Band minimum with Rashba spin–orbit coupling, in a rectangular lattice with plane group pm

A spin-½ particle in the infinite plane has H = p² + p₁σy − p₂σx + V, where p₁ and p₂ are the components of −i∇ along ∇x and across it (on the side of ∇y), and

V = −0.3 C₁ + 0.5 C₂ − 0.4 C₃
C₁ = cos y
C₂ = cos x cos y
C₃ = cos x sin y

The coordinates are the phases bᵢ·r of the cell's reciprocal basis, so ∇² = ∂x² + 2∂y², with energies in units of ħ²b₁²/2m. Reciprocal vectors G = (h, j) have integer entries, and |G|² = h² + 2j². Bound its least energy E₁ over all Bloch vectors.

Bounds are rounded outwards (lower ones down, upper ones up), and squared distances are rounded up. Percentages come from the printed numbers.

Term by term V ≥ −(0.3×1 + 0.5×1 + 0.4×1) = −1.2, and subdividing the cell proves V ≥ v = −0.895. First bound E₀, the least energy of p² + V, whose eigenfunction is positive and so fully symmetric.

function | t = p² | mean square
f₁ = 1 | 0 | 1
f₂ = cos x | 1 | 1/2
f₃ = cos y | 2 | 1/2
f₄ = cos x cos y | 3 | 1/4
f₅ = cos x sin y | 3 | 1/4
f₆ = cos 2y | 8 | 1/2
f₇ = cos x cos 2y | 9 | 1/4
f₈ = cos x sin 2y | 9 | 1/4

C₁f₁ = f₃
C₂f₁ = f₄
C₃f₁ = f₅
Vf₁ = −0.3 f₃ + 0.5 f₄ − 0.4 f₅
C₁f₃ = (1/2) f₁ + (1/2) f₆
C₂f₃ = (1/2) f₂ + (1/2) f₇
C₃f₃ = (1/2) f₈
Vf₃ = −0.15 f₁ + 0.25 f₂ − 0.15 f₆ + 0.25 f₇ − 0.2 f₈

Orthogonal to f₁ and f₃, p² + V ≥ t + v ≥ 1 − 0.895 = 0.105. So E = −0.074 is a lower bound if the Schur complement of p² + V − E on f₁ and f₃ is nonnegative. Each other function lowers that by at most the product of its couplings over t + v − E, which leaves [[a, b], [b, c]], with
a = 0.074 − 0.1025/2.179 ≥ 0.0269
c = 1.037 − 0.03125/0.179 − 0.01125/7.179 − 0.025625/8.179 ≥ 0.8577
b = −0.15
As a > 0 and ac ≥ b², E₀ ≥ −0.074. From above, f₁ + u f₃ has energy (−0.3 u + u²)/(1 + 0.5 u²), and u = 0.15 gives E₀ ≤ −0.022. More functions give −0.0578 ≤ E₀ ≤ −0.0577.

Without V the least energy is min [p² − |p|] = −0.25, so E₁ ≥ −1.145. Multiplying the minimizing spinor plane wave by that eigenfunction gives E₁ ≤ E₀ − 0.25 ≤ −0.307. Completing squares, H = (p₁ + 0.5σy)² + (p₂ − 0.5σx)² − 0.5 + V. A gauge field, even a matrix one, can't bring the kinetic energy below that of the spinor's modulus, so this diamagnetic inequality gives E₁ ≥ E₀ − 0.5 ≥ −0.558. Or give a share s of p² to the spin terms and the rest to V, and add the two parts' least energies. These rows include the best of s = 0.1, 0.2, …, 0.9:

s | spin part ≥ | lattice part ≥ | E₁ ≥
0.5 | −0.500 | −0.121 | −0.621
0.7 | −0.358 | −0.210 | −0.568
0.9 | −0.278 | −0.456 | −0.734

V's symmetries, with the spin turned to match, and time reversal leave 1/4 of the zone, a quadrilateral with corners Γ = (0, 0), X = (1/2, 0), Y = (0, 1/2) and S = (1/2, 1/2). Keep 86 spinor waves, and use H ≥ p² − |p| − 0.895 on the rest, with |p| ≥ |G| − max |k|, in a Schur complement at energy 0.8, to get a lower matrix. Cut the domain into cells, and let μ be the lower matrix's least eigenvalue at k, which is at most the lowest band there. For any point c, μ − |k − c|² is concave in k, so its least value at the corners bounds the whole cell. With rounded entries, eight triangles give E₁ ≥ −0.366:

corners | μ there | c | squared distance to c | least difference
Γ, Y, (1/4, 1/4) | −0.144, −0.287, −0.322 | (0.09, 0.32) | 0.213, 0.073, 0.036 | −0.360
Γ, (1/4, 0), (1/4, 1/4) | −0.144, −0.277, −0.322 | (0.25, 0.17) | 0.121, 0.058, 0.013 | −0.335
(1/4, 0), (3/8, 1/8), (1/4, 1/4) | −0.277, −0.324, −0.322 | (0.29, 0.17) | 0.060, 0.012, 0.015 | −0.337
(1/4, 0), X, (3/8, 1/8) | −0.277, −0.330, −0.324 | (0.45, 0.05) | 0.045, 0.008, 0.017 | −0.341
(1/4, 1/4), Y, S | −0.322, −0.287, −0.268 | (0.23, 0.39) | 0.040, 0.078, 0.098 | −0.366
(1/4, 1/4), (3/8, 1/8), (1/2, 1/4) | −0.322, −0.324, −0.327 | (0.38, 0.22) | 0.019, 0.019, 0.017 | −0.344
(1/4, 1/4), (1/2, 1/4), S | −0.322, −0.327, −0.268 | (0.38, 0.32) | 0.027, 0.025, 0.080 | −0.352
(3/8, 1/8), X, (1/2, 1/4) | −0.324, −0.330, −0.327 | (0.5, 0.12) | 0.016, 0.029, 0.034 | −0.361

Ritz's value at about (0.500, 0.135), found by the bisection below, gives E₁ ≤ −0.333195. The slack is the distance to the best upper bound, as a share of E₀ − E₁ ≈ 0.275. Now bisect the worst cell repeatedly, each half keeping its parent's bound if that is better. Here the corner values and distances aren't rounded.

method | E₁ ≥ | slack | time
diamagnetic | −0.558 | 82% | –
sharing, s = 0.7 | −0.568 | 85% | –
two triangles | −0.430 | 35% | 15 ms
eight triangles | −0.363 | 11% | 88 ms
30 triangles | −0.3354 | 0.80% | 0.4 s
120 triangles | −0.333197 | 0.00073% | 1.5 s

So −0.333197 ≤ E₁ ≤ −0.333195. At Γ the band is at least −0.144, so the minimum isn't there. The spin terms gain between 1.10 and 1.11 times what they do without V. At other couplings:

spin–orbit terms times | E₀ − E₁ | without V | a near-best k
0.5 | [0.067, 0.068] | 0.063 | (0.25, 0)
1 | [0.275, 0.276] | 0.250 | (0.50, 0.13)
1.5 | [0.651, 0.652] | 0.563 | (0.41, 0.50)